Classical Heisenberg spins on the stretched diamond lattice, with J₁, J₂, J₃, J₄ and J₄′

The infinite stretched diamond lattice has sites (0,0,0), (1,1,1), repeated with periods (2,2,0), (2,−2,0) and (2,0,2), with metric R² = x² + y² + 3z². Each site has a classical unit vector S in three dimensions, and H = Σ J Sᵢ·Sⱼ, counting each pair once, with couplings labelled by symmetry class.

class | R² | example | pairs per site
1 | 5 | (0,0,0) to (1,1,1) | 2
2 | 8 | (0,0,0) to (2,2,0) | 2
3 | 13 | (0,0,0) to (−3,1,1) | 4
4 | 16 | (0,0,0) to (2,0,2), Δz = ±2 | 4
4′ | 16 | (0,0,0) to (4,0,0), Δz = 0 | 2

Bound the ground-state energy per site, E₀, for (J₁, J₂, J₃, J₄, J₄′) = (−5, −1, −2, −1, 1), (−6, 4, 1, −1, −1), (−4, 1, 2, 1, 1) and (6, 1, −1, 1, 1).

Decimal bounds are rounded outwards (lower ones down, upper ones up). The field that saturates the spins is rounded up, and gaps come from the printed bounds.

The Luttinger–Tisza method relaxes |S| = 1 on every site to ⟨|S|²⟩ = 1 on average. The energy is then a quadratic form in Fourier modes, so E₀ ≥ min λ(k), where λ is the lowest eigenvalue of Λ = ½ Σ J e^(ik·r), summed over the separations r from one sublattice to another. Here k·r = ux + vy + wz, and the sublattices are those of (0,0,0) and (1,1,1). The nonzero upper entries are
Λ₁₁ = Λ₂₂ = 2J₂ cos 2u cos 2v + 2J₄(cos 2u cos 2w + cos 2v cos 2w) + J₄′(cos 4u + cos 4v)
Λ₁₂ = 2J₁(cos u cos v cos w − i sin u sin v sin w) + 2J₃(cos 3u cos v cos w + i sin 3u sin v sin w + cos u cos 3v cos w + i sin u sin 3v sin w)

Symmetric points of the zone, with some exact eigenvalues, are:
k₁ = (0°, 0°, 0°): 2J₂ + 4J₄ + 2J₄′ − 2J₁ − 4J₃, 2J₁ + 2J₂ + 4J₃ + 4J₄ + 2J₄′
k₂ = (90°, 0°, 0°): 2J₄′ − 2J₂ (×2)
k₃ = (0°, 0°, 90°): 2J₂ − 4J₄ + 2J₄′ (×2)
k₄ = (90°, 0°, 45°): 2J₄′ − 2J₂ (×2)
k₅ = (45°, 45°, 45°): J₁ − 2J₃ − 2J₄′, 2J₃ − J₁ − 2J₄′

For (−5, −1, −2, −1, 1), in terms of each class's mean C = ⟨Sᵢ·Sⱼ⟩, the energy per site is E = −10C₁ − 2C₂ − 8C₃ − 4C₄ + 2C₄′ ≥ −26. A squared sum of the spins a, b, c, … of a cluster is never negative, and averaging it over the cluster's symmetry images constrains these means. Brackets give the classes of its pairs. Elaborate squares can do better than simple ones, but are listed only where they match the best bound from λ.
On the triangle a (0,0,0), b (1,1,1), c (−2,0,2) [ab in class 1; bc in 3; ac in 4], ⟨|a − 2b + c|²⟩ = 6 − 4C₁ − 4C₃ + 2C₄, so L₁ = 3 − 2C₁ − 2C₃ + C₄ ≥ 0.
On the equilateral triangle a (0,0,0), b (4,0,0), c (2,0,2) [ac, bc in 4; ab in 4′], ⟨|a + b − 2c|²⟩ = 6 − 8C₄ + 2C₄′, so L₂ = 3 − 4C₄ + C₄′ ≥ 0. So E + 22 = 4L₁ + 2L₂ + 2(1 − C₁) + 2(1 − C₂) ≥ 0.
In floating point, λ = −22, 4, 4, 4, −3 at the symmetric points. The least found is −22, at k₁.
Collinear spins at azimuth k·r + φ on the site at r (one φ for each sublattice), with k = (0°, 0°, 0°), φ = (0°, 0°), all at polar angle 90° (as whenever none is given), have C = (1, 1, 1, 1, 1) and E = −22. So E₀ = −22. Relative to the size of the upper bound, the gaps were 18% (bonds) and 0 (squares).

For (−6, 4, 1, −1, −1), E = −12C₁ + 8C₂ + 4C₃ − 4C₄ − 2C₄′ ≥ −30.
On a (0,0,0), b (−1,−1,1), c (1,1,1), d (2,0,2), e (0,2,2) [ab, ac, cd, ce in 1; bc, de in 2; bd, be in 3; ad, ae in 4], ⟨|b + 2c − a − d − e|²⟩ = 8 − 14C₁ + 6C₂ − 4C₃ + 4C₄, so L₃ = 4 − 7C₁ + 3C₂ − 2C₃ + 2C₄ ≥ 0.
On the tetrahedron a (0,0,0), b (−2,2,0), c (−2,0,2), d (0,2,2) [ab, cd in 2; ac, ad, bc, bd in 4], ⟨|a + b − c − d|²⟩ = 4 + 4C₂ − 8C₄, so L₄ = 1 + C₂ − 2C₄ ≥ 0.
On the square a (2,−2,0), b (0,0,0), c (4,0,0), d (2,2,0) [ab, ac, bd, cd in 2; ad, bc in 4′], ⟨|a + b + c + d|²⟩ = 4 + 8C₂ + 4C₄′, so L₅ = 1 + 2C₂ + C₄′ ≥ 0.
On the tetrahedron a (3,1,−1), b (0,0,0), c (4,0,0), d (1,1,1) [ac, bd in 1; ab, cd in 3; ad in 4; bc in 4′], ⟨|c + d − a − b|²⟩ = 4 − 4C₁ + 4C₃ − 2C₄ − 2C₄′, so L₆ = 2 − 2C₁ + 2C₃ − C₄ − C₄′ ≥ 0.
On the tetrahedron a (0,0,0), b (4,0,0), c (2,2,0), d (1,1,1) [ad, cd in 1; ac, bc in 2; bd in 3; ab in 4′], L₇ = ⟨|2a − b + c − d|²⟩ = 7 − 6C₁ + 2C₂ + 2C₃ − 4C₄′ ≥ 0. So E + 1468/109 = (80/109)L₃ + (168/109)L₄ + (194/109)L₅ + (260/109)L₆ + (38/109)L₇ ≥ 0.
Here λ = −6, −10, 10, −10, −6 at the symmetric points. The least found is −12.9291, at k = (68.9°, 0°, 0°). A grid of N steps along each reciprocal period misses at most B(2π/N)²/8, where B sums bounds on Λ's second derivatives in those phases. With B = 34, the grids N = 8, 64, 8192 (refined only where needed, in interval arithmetic) have the least λ = −12.9172, −12.9175, −12.9291, and so prove E₀ ≥ −15.6, −12.959, −12.9292, in 0.3 s.
Coplanar spins with k = (68.9°, 0°, 0°), φ = (0°, 0°) have C = (0.36000, −0.74080, −0.26669, 0.12960, 0.54879) and E ≤ −12.9291. So −12.9292 ≤ E₀ ≤ −12.9291. The gaps were 132% (bonds), 4.2% (squares) and 0.00077% (Luttinger–Tisza, all from the grid and rounding). The lower bound used only ⟨|S|²⟩ = 1, so it holds for every mode. The uniform mode has eigenvalue −6, so at magnetization M, E ≥ −12.9292 + 6.9292M², and a field h ≥ 13.86, which adds −hM, saturates the spins.

For (−4, 1, 2, 1, 1), E = −8C₁ + 2C₂ + 8C₃ + 4C₄ + 2C₄′ ≥ −24.
On the tetrahedron a (0,0,0), b (2,2,0), c (3,−1,1), d (1,1,1) [ad, bd in 1; ab, cd in 2; ac, bc in 3], ⟨|a + b + c − d|²⟩ = 4 − 4C₁ + 4C₃, so L₈ = 1 − C₁ + C₃ ≥ 0.
On a (1,−1,−1), b (0,0,0), c (4,0,0), d (1,1,1) [ab, bd in 1; ac, cd in 3; ad in 4; bc in 4′], L₉ = ⟨|a + b + 2c + d|²⟩ = 7 + 4C₁ + 8C₃ + 2C₄ + 4C₄′ ≥ 0.
On a (3,1,−1), b (2,−2,0), c (0,0,0), d (4,0,0), e (1,1,1) [ad, ce in 1; bc, bd in 2; ab, ac, be, de in 3; ae in 4; cd in 4′], L₁₀ = ⟨|a + b + c + d + e|²⟩ = 5 + 4C₁ + 4C₂ + 8C₃ + 2C₄ + 2C₄′ ≥ 0.
On a (0,0,0), b (2,2,0), c (1,1,1), d (2,0,2), e (0,2,2) [ac, bc, cd, ce in 1; ab, de in 2; ad, ae, bd, be in 4], ⟨|a + b − 2c + d + e|²⟩ = 8 − 16C₁ + 4C₂ + 8C₄, so L₁₁ = 2 − 4C₁ + C₂ + 2C₄ ≥ 0. So E + 21/2 = (1/8)L₅ + 4L₈ + (7/16)L₉ + (1/16)L₁₀ + (3/2)L₁₁ ≥ 0.
Here λ = 8, 0, 0, 0, −10 at the symmetric points. The least found is −72/7, at k = (49.1°, 49.1°, 0°). With B = 32, the grids N = 8, 64, 8192 have the least λ = −10, −10.2848, −72/7, and so prove E₀ ≥ −12.5, −10.324, −10.2858, in 0.4 s.
Coplanar spins with k = (49.1°, 49.1°, 0°), φ = (0°, 0°) have C = (0.42869, 0.02034, −0.55097, −0.14263, −0.95931) and E ≤ −10.2857. So −10.2858 ≤ E₀ ≤ −10.2857. The gaps were 133% (bonds), 2.1% (squares) and 0.00097% (Luttinger–Tisza, all from the grid and rounding).

For (6, 1, −1, 1, 1), E = 12C₁ + 2C₂ − 4C₃ + 4C₄ + 2C₄′ ≥ −24.
On the sites of L₈, ⟨|a + b − c + d|²⟩ = 4 + 4C₁ − 4C₃, so L₁₂ = 1 + C₁ − C₃ ≥ 0.
On the sites of L₁₁, ⟨|a + b + 2c + d + e|²⟩ = 8 + 16C₁ + 4C₂ + 8C₄, so L₁₃ = 2 + 4C₁ + C₂ + 2C₄ ≥ 0. So E + 10 = 4L₁₂ + 2L₁₃ + 2(1 + C₄′) ≥ 0.
Here λ = 0, 0, 0, 0, −10 at the symmetric points. The least found is −10, at k₅.
Coplanar spins with k = (45°, 45°, 0°), φ = (0°, 180°) have C = (−1/2, 0, 1/2, 0, −1) and E = −10. So E₀ = −10. The gaps were 140% (bonds) and 0 (squares).